Choosing moments to bound the energy of a seven-site cluster with 13 bonds in the attractive Hubbard model

The seven sites have one orbital each, and the 13 bonds are 1–2–…–7, 1–5, 2–4, 2–5, 2–7, 3–5, 4–6 and 4–7. The Hamiltonian is H = −t Σ hᵢⱼ + U Σ nᵢ↑nᵢ↓, where hᵢⱼ = Σσ (c†ᵢσ cⱼσ + h.c.) hops along a bond. Here t = 1 and U = −4, so energies are in units of t.

E₀ is the lowest energy of this finite lattice model with seven electrons. Which of 11 families of constraints raise a lower bound on it most?

Bounds are rounded outwards (lower ones down, upper ones up), and in the table of candidates, shares between 1.5% and 2% are rounded down. Unless stated otherwise, gaps and percentages come from the printed numbers.

The one-electron levels are −3.9832, −1, −0.1995, 0, 1.4687, 1.7140 and 2, so seven free electrons leave an open shell, with one in the orbital at 0, at a total of −10.37. With the interaction, the best determinant found gives E₀ ≤ −18.157, and a Lanczos vector of spin 1/2 over 1225 determinants gives E₀ ≤ −18.878. Their difference, 0.721, serves as the correlation energy.

A ground state chosen with total Sᶻ = ½ makes the matrix ⟨A†B⟩ positive semidefinite for A, B in any list of operators, and has ⟨A†(Σnᵢ − 7)⟩ = ⟨A†(Sᶻ − ½)⟩ = 0, so the least ⟨H⟩ under these conditions is a lower bound. The first list has 1, cᵢσ, nᵢ, nᵢ↑nᵢ↓, cᵢ↑cᵢ↓, the spins Sᵢ and their adjoints. Averaging over the symmetry (2↔5, 6↔7) leaves 178 unknown moments, and the bound is −22.366, which up to rounding is the free value plus U for three pairs. No state has the optimal moments found. They make site 4 empty, single and double with probabilities p₀ = 0.651, p₁ = 0.000 and p₂ = 0.349, for which Cauchy–Schwarz limits √(⟨h₂₄⟩² + ⟨h₃₄⟩² + ⟨h₄₅⟩² + ⟨h₄₆⟩² + ⟨h₄₇⟩²) to √(8p₁)(√p₀ + √p₂) = 0.00, yet they have √(0.544² + 1.069² + 0.544² + 0.840² + 0.840²) = 1.77.

At site 3 the equations of motion are
  [c₃↑, H] = −c₂↑ − c₄↑ − c₅↑ − 4n₃↓c₃↑,
  [n₃↓c₃↑, H] = −4n₃↓c₃↑ − (n₃↓c₂↑ − S⁻₃c₂↓ + c†₂↓c₃↑c₃↓) − (n₃↓c₄↑ − S⁻₃c₄↓ + c†₄↓c₃↑c₃↓) − (n₃↓c₅↑ − S⁻₃c₅↓ + c†₅↓c₃↑c₃↓).
They suggest some of these 11 candidates, each taken together with adjoints, spin-rotated images and i ↔ j:
- Hubbard operators: nᵢ↓cᵢ↑ on the 7 sites
- spin-flip hops: c†ᵢ↑cⱼ↓ on the 13 bonds
- singlet pairs: cᵢ↑cⱼ↓ − cᵢ↓cⱼ↑ on the 13 bonds
- charge-dressed electrons: nᵢcⱼ↑ on the 13 bonds
- pair-dressed holes: c†ⱼ↓cᵢ↑cᵢ↓ on the 13 bonds
- spin-3/2 operators: S⁺ᵢcⱼ↓ on the 13 bonds
- exchange operators: Sᵢ·Sⱼ on the 13 bonds
- distant charge dressings: nᵢcₖ↑ on the 8 pairs i, k two bonds apart
- distant pair dressings: c†ₖ↓cᵢ↑cᵢ↓ on the 8 pairs i, k two bonds apart
- two-site density matrices: ρ ⪰ 0 on the 13 bonds
- three-site density matrices: ρ ⪰ 0 on the 24 connected triples

Each round tries every candidate left. The table gives the share of the remaining gap that it closes, and the best is kept. A row ends when its family is kept, and too large means over 3500 moments. We stop after five rounds. Figures for sets whose bounds aren't printed use unrounded values.

candidate | round 1 | round 2 | round 3 | round 4 | round 5
Hubbard operators | 75%
spin-flip hops | 37% | 0% | 8% | 5% | 6%
singlet pairs | 0% | 0% | 2% | 1% | 0%
charge-dressed electrons | 0% | 27% | 21% | 33%
pair-dressed holes | 0% | 23% | 29%
spin-3/2 operators | 1.6% | 1% | 11% | 14% | too large
exchange operators | 0% | 0% | <0.1% | 0.1% | 0.4%
distant charge dressings | 0% | 17% | 14% | 16% | 26%
distant pair dressings | 0% | 16% | 18% | 18% | 27%
two-site density matrices | 24% | 1% | 0% | 0% | 0%
three-site density matrices | 62% | 38%

round | added | moments | largest block | seconds for the kept set | E₀ ≥ | gap/correlation energy
1 | Hubbard operators | 252 | 14 | 0.07 | −19.764 | 123%
2 | three-site density matrices | 2286 | 14 | 8.9 | −19.426 | 76%
3 | pair-dressed holes | 2480 | 24 | 10 | −19.266 | 54%
4 | charge-dressed electrons | 2912 | 38 | 14 | −19.137 | 36%
5 | distant pair dressings | 3468 | 48 | 20 | −19.066 | 26%

The charge-dressed electrons work together with the Hubbard operators: they raise the bound by under 0.001 in round 1, but by 0.236 in round 2. Once the Hubbard operators are in, the gain from three-site density matrices falls from 2.166 to 0.338. Leaving one family out of the final set multiplies its gap by 4.4 (Hubbard operators), 1.22 (three-site density matrices), 1.80 (pair-dressed holes), 1.69 (charge-dressed electrons) and 1.38 (distant pair dressings).

Here are some uncertified moments of the optima found, beside the symmetry-averaged trial state's. Spin correlations are left out where the energy needn't fix them yet.

moment | round 1 | round 2 | round 5 | trial state
⟨n₁⟩ | 1.328 | 1.389 | 1.436 | 1.611
⟨n₂⟩ | 0.841 | 0.830 | 0.777 | 0.654
⟨n₃⟩ | 1.052 | 1.058 | 1.142 | 1.374
⟨n₄⟩ | 0.654 | 0.606 | 0.566 | 0.520
⟨n₆⟩ | 1.142 | 1.143 | 1.151 | 1.093
⟨n₁↑n₁↓⟩ | 0.562 | 0.593 | 0.611 | 0.708
⟨n₂↑n₂↓⟩ | 0.283 | 0.262 | 0.227 | 0.155
⟨n₃↑n₃↓⟩ | 0.423 | 0.407 | 0.440 | 0.554
⟨n₄↑n₄↓⟩ | 0.193 | 0.162 | 0.137 | 0.112
⟨n₆↑n₆↓⟩ | 0.441 | 0.431 | 0.424 | 0.367
⟨h₁₂⟩ | 0.863 | 0.819 | 0.820 | 0.810
⟨h₂₃⟩ | 0.713 | 0.731 | 0.706 | 0.730
⟨h₂₄⟩ | 0.551 | 0.579 | 0.576 | 0.585
⟨h₂₅⟩ | 0.444 | 0.428 | 0.450 | 0.464
⟨h₂₇⟩ | 0.723 | 0.740 | 0.703 | 0.661
⟨h₃₄⟩ | 0.783 | 0.752 | 0.758 | 0.754
⟨h₄₆⟩ | 0.748 | 0.767 | 0.746 | 0.762
⟨S₁·S₂⟩ | – | −0.043 | −0.044 | −0.043
⟨S₂·S₃⟩ | – | −0.027 | −0.027 | −0.035
⟨S₂·S₄⟩ | – | −0.010 | −0.019 | −0.025
⟨S₂·S₅⟩ | – | −0.002 | −0.010 | −0.010
⟨S₂·S₇⟩ | – | −0.031 | −0.027 | −0.021
⟨S₃·S₄⟩ | – | −0.033 | −0.037 | −0.039

With the multipliers checked in interval arithmetic, the families kept give −19.066 ≤ E₀ ≤ −18.878. For other values of U, here is the bracket with the first list and Hubbard operators, and the share of it that one more family closes. Families that would need 1800 moments or more in the original model are left out.

U | −8 | −2 | 1 | 2 | 4 | 8 | 16
E₀ ≤ | −29.293 | −14.302 | −8.689 | −7.226 | −4.973 | −2.806 | −1.513
E₀ ≥ | −30.710 | −14.705 | −8.856 | −7.757 | −6.192 | −4.375 | −2.677
spin-flip hops | 0% | 0% | 0% | 0% | 0% | 0% | 0%
singlet pairs | 0% | 0% | 0% | 0% | 0% | 0% | 0.4%
charge-dressed electrons | 25% | 33% | 26% | 17% | 12% | 11% | 11%
pair-dressed holes | 21% | 33% | 25% | 11% | 5% | 4% | 3%
spin-3/2 operators | 1% | 2% | 11% | 5% | 1% | 1% | 1%
exchange operators | 0% | 0% | 0% | 0% | 0% | 0% | 0%
distant charge dressings | 13% | 21% | 13% | 6% | 2% | 1% | 0.1%
distant pair dressings | 13% | 22% | 18% | 7% | 2% | 1% | 0.2%
two-site density matrices | 3% | 4% | 4% | 1% | 1% | 4% | 10%